The low levels of He₂H₆⁹⁺ as a piece of the simple cubic lattice

Nuclei 1–8, of charges 1, 2, 1, 1, 1, 1, 2, 1, are fixed at (0,0,0), (0,1,0), (0,2,0), (0,2,1), (1,1,0), (1,1,1), (1,2,1) and (2,2,1), in units of 0.8. An electron in ℝ³, at distances r₁, …, r₈ from them, has H = −½Δ − 1/r₁ − 2/r₂ − 1/r₃ − 1/r₄ − 1/r₅ − 1/r₆ − 2/r₇ − 1/r₈ in atomic units. Which levels lie below −5.445, and in what order?

Bounds are rounded outwards (lower ones down, upper ones up). Gaps come from the printed bounds.

The point group C₂ makes the sites within {1,8}, {2,7}, {3,4} and {5,6} equivalent. Its 2 symmetry sectors are named here by a function that belongs to each, about the centroid, (s) being the invariant one. The second level of (s) is called 2(s). One s orbital on each of the 8 sites spans 4×(s) and 4×(z), and the 24 p orbitals span 12×(s) and 12×(z).

The table gives the distances Rᵢⱼ and, from their unrounded values, the potential of the other charges Zⱼ and ⟨H⟩ (rounded up) in each nucleus's own 1s orbital.
site | to 1 | to 2 | to 3 | to 4 | to 5 | to 6 | to 7 | to 8 | Σ Zⱼ/Rᵢⱼ | 1s energy
1 | 0 | 0.8 | 1.6 | 1.79 | 1.13 | 1.39 | 1.96 | 2.4 | 6.73 | −5.83
2 | 0.8 | 0 | 0.8 | 1.13 | 0.8 | 1.13 | 1.39 | 1.96 | 7.47 | −8.98
3 | 1.6 | 0.8 | 0 | 0.8 | 1.13 | 1.39 | 1.13 | 1.79 | 8.31 | −6.63
5 | 1.13 | 0.8 | 1.13 | 1.39 | 0 | 0.8 | 1.13 | 1.39 | 8.73 | −6.86

By Birman–Schwinger, the levels below −(3.3)²/2 are as many as the eigenvalues above 3.3 of Σ ZᵢPᵢₙ/n, where Zᵢ is site i's charge and Pᵢₙ projects on its shell n of Sturmians (hydrogen orbitals with exponent 3.3) in the inner product of −½Δ + 5.445. Past shell N, replacing 1/n by 0 can only lower that count, and by 1/(N+1) only raise it. The larger count is finite once 10/(N+1) < 3.3, from N = 3 on. Interval arithmetic gives these numbers of levels in each sector, and of states in all:
N | (s) | (z) | states | time
2 | ≥1 | ≥0 | ≥1 | 10 ms
3 | 1–4 | 1–4 | 2–8 | 40 ms
4 | 2–3 | 2–3 | 4–6 | 70 ms
6 | 3 | 2 | 5 | 0.3 s
So exactly 5 states, not counting spin, lie below −5.445.

Moving the exponent from 3.3 until a count changes encloses each level E.
level | N=4 (0.3 s) | N=6 (0.7 s) | N=8 (4.1 s) | functions | last gap/(−E)
1(s) | [−10.31, −9.73] | [−10.21, −10.09] | [−10.184, −10.141] | 816 | 0.4%
2(s) | [−7.26, −6.59] | [−7.174, −7.092] | [−7.163, −7.139] | 816 | 0.3%
3(s) | [−6.26, −4.68] | [−5.96, −5.68] | [−5.908, −5.827] | 816 | 1%
1(z) | [−8.81, −7.55] | [−8.58, −8.32] | [−8.531, −8.437] | 816 | 1%
2(z) | [−6.57, −6.03] | [−6.495, −6.427] | [−6.486, −6.469] | 816 | 0.3%
Of 6 pairs of levels in different sectors, these columns order 5, 6 and 6. N = 8 proves 1(s) < 1(z) < 2(s) < 2(z) < 3(s).

The first excitation, to 1(z), costs between 1.61 and 1.75.

With all lengths times 0.5, N = 8 gives 1(s) in [−16.758, −16.736], 1(z) in [−11.449, −11.406], 2(s) in [−9.754, −9.739], 2(z) in [−8.9305, −8.9214] and 3(s) in [−7.079, −7.060]. So these levels have the same order at both sizes.